A renormalized lower bound for the spin-1 XYZ chain with single-ion anisotropy and biquadratic exchange

Each site n ∈ ℤ has a spin Sₙ of length 1 (ħ = 1), and

H = Σₙ [−SˣₙSˣₙ₊₁ − 0.5 [SʸₙSʸₙ₊₁ + (Sₙ·Sₙ₊₁)²] − 0.8 SᶻₙSᶻₙ₊₁ − (Sᶻₙ)²].

Bound the ground-state energy per site, e, by consistent marginals that a matrix-product tensor compresses.

Bounds are rounded outwards (lower ones down, upper ones up). Gaps come from the printed numbers.

Take the matrix-product state with A(+) = [[25, 0], [0, 8]], A(0) = [[0, 7], [7, 0]] and A(−) = [[1, 0], [0, 3]]. On the entries 11, 12, 22 of a symmetric M, its transfer map M → ΣAMAᵀ is [[626, 0, 49], [0, 252, 0], [49, 0, 73]], with leading eigenvalue (699 + 7√6437)/2 ≈ 630.31. Contracting with the fixed point [[0.919, 0], [0, 0.081]] (shown rounded) on both sides gives ⟨SˣₙSˣₙ₊₁⟩ = 0.0890, ⟨SʸₙSʸₙ₊₁⟩ = −0.0679, ⟨SᶻₙSᶻₙ₊₁⟩ = 0.9726, ⟨(Sᶻₙ)²⟩ = 0.9864 and ⟨(Sₙ·Sₙ₊₁)²⟩ = 1.0000, so e ≤ −2.3195. Bond dimension χ = 16 gives e ≤ −2.319976. The best product state found has −2.300000, which puts the correlation energy at about 0.019976. Gaps to −2.319976, in brackets below, are fractions of that.

Minimizing the energy over density matrices of a window whose left and right marginals agree gives e ≥ −2.403 on 2 sites (416%), −2.340 on 3 (100%), −2.3258 on 4 (29%) and −2.3219 on 5 (9.6%), the last in 2 s.

Beyond four sites, keep only ω = (1⊗W⊗1)ρ(1⊗W⊗1)ᵀ, of side 9χ², where W sends the inner spins to the product of their matrices: ++ → [[625, 0], [0, 64]], +0 → [[0, 175], [56, 0]], +− → [[25, 0], [0, 24]], 0+ → [[0, 56], [175, 0]], 00 → [[49, 0], [0, 49]], 0− → [[0, 21], [7, 0]], −+ → [[25, 0], [0, 24]], −0 → [[0, 7], [21, 0]], −− → [[1, 0], [0, 9]], and so on. If R and L multiply in one more spin's matrix on the right and on the left, the next length's ω′ ⪰ 0 has tr_right ω′ = (1⊗R)ω(1⊗R)ᵀ and tr_left ω′ = (L⊗1)ω(L⊗1)ᵀ. The state is also averaged over the rotation by π about z and the rotation by π about x, which the four-site ρ must respect. The true state meets all these conditions whatever the tensor, so each entry below is a lower bound on e. A column ends when it stalls, closes the gap or grows costly.

sites | side of ρ | the tensor above | a χ = 3 tensor with energy −2.319967
6 | 729 | −2.32072 (3.7%), 0.3 s | −2.32064 (3.3%), 2 s
8 | 6561 | −2.32019 (1.1%), 0.5 s | −2.320077 (0.51%), 4 s
12 | 3¹² | −2.32009 (0.57%), 0.8 s | −2.319986 (0.050%), 9 s
16 | 3¹⁶ | −2.32009 (0.57%), 1 s | −2.319983 (0.035%), 17 s
24 | 3²⁴ | −2.32009 (0.57%), 2 s | −2.319983 (0.035%), 29 s

Compression leaves a gap of 0.000007 at best in this table, 275 times smaller than the 0.001924 of five full sites. A random χ = 2 tensor gives −2.32074 (3.8%) on 12 sites. Altogether −2.319983 ≤ e ≤ −2.319976. The lower bound comes from the table's entry for 24 sites and χ = 3, and the upper from the state with χ = 16, by separate certificates that are not printed.

uncertified mean | optimum on 24 sites, χ = 3 | a trial state of large χ
SˣₙSˣₙ₊₁ | 0.0932 | 0.0931
SʸₙSʸₙ₊₁ | −0.0714 | −0.0714
SᶻₙSᶻₙ₊₁ | 0.9713 | 0.9714
(Sᶻₙ)² | 0.9853 | 0.9853
(Sₙ·Sₙ₊₁)² | 1.0004 | 1.0004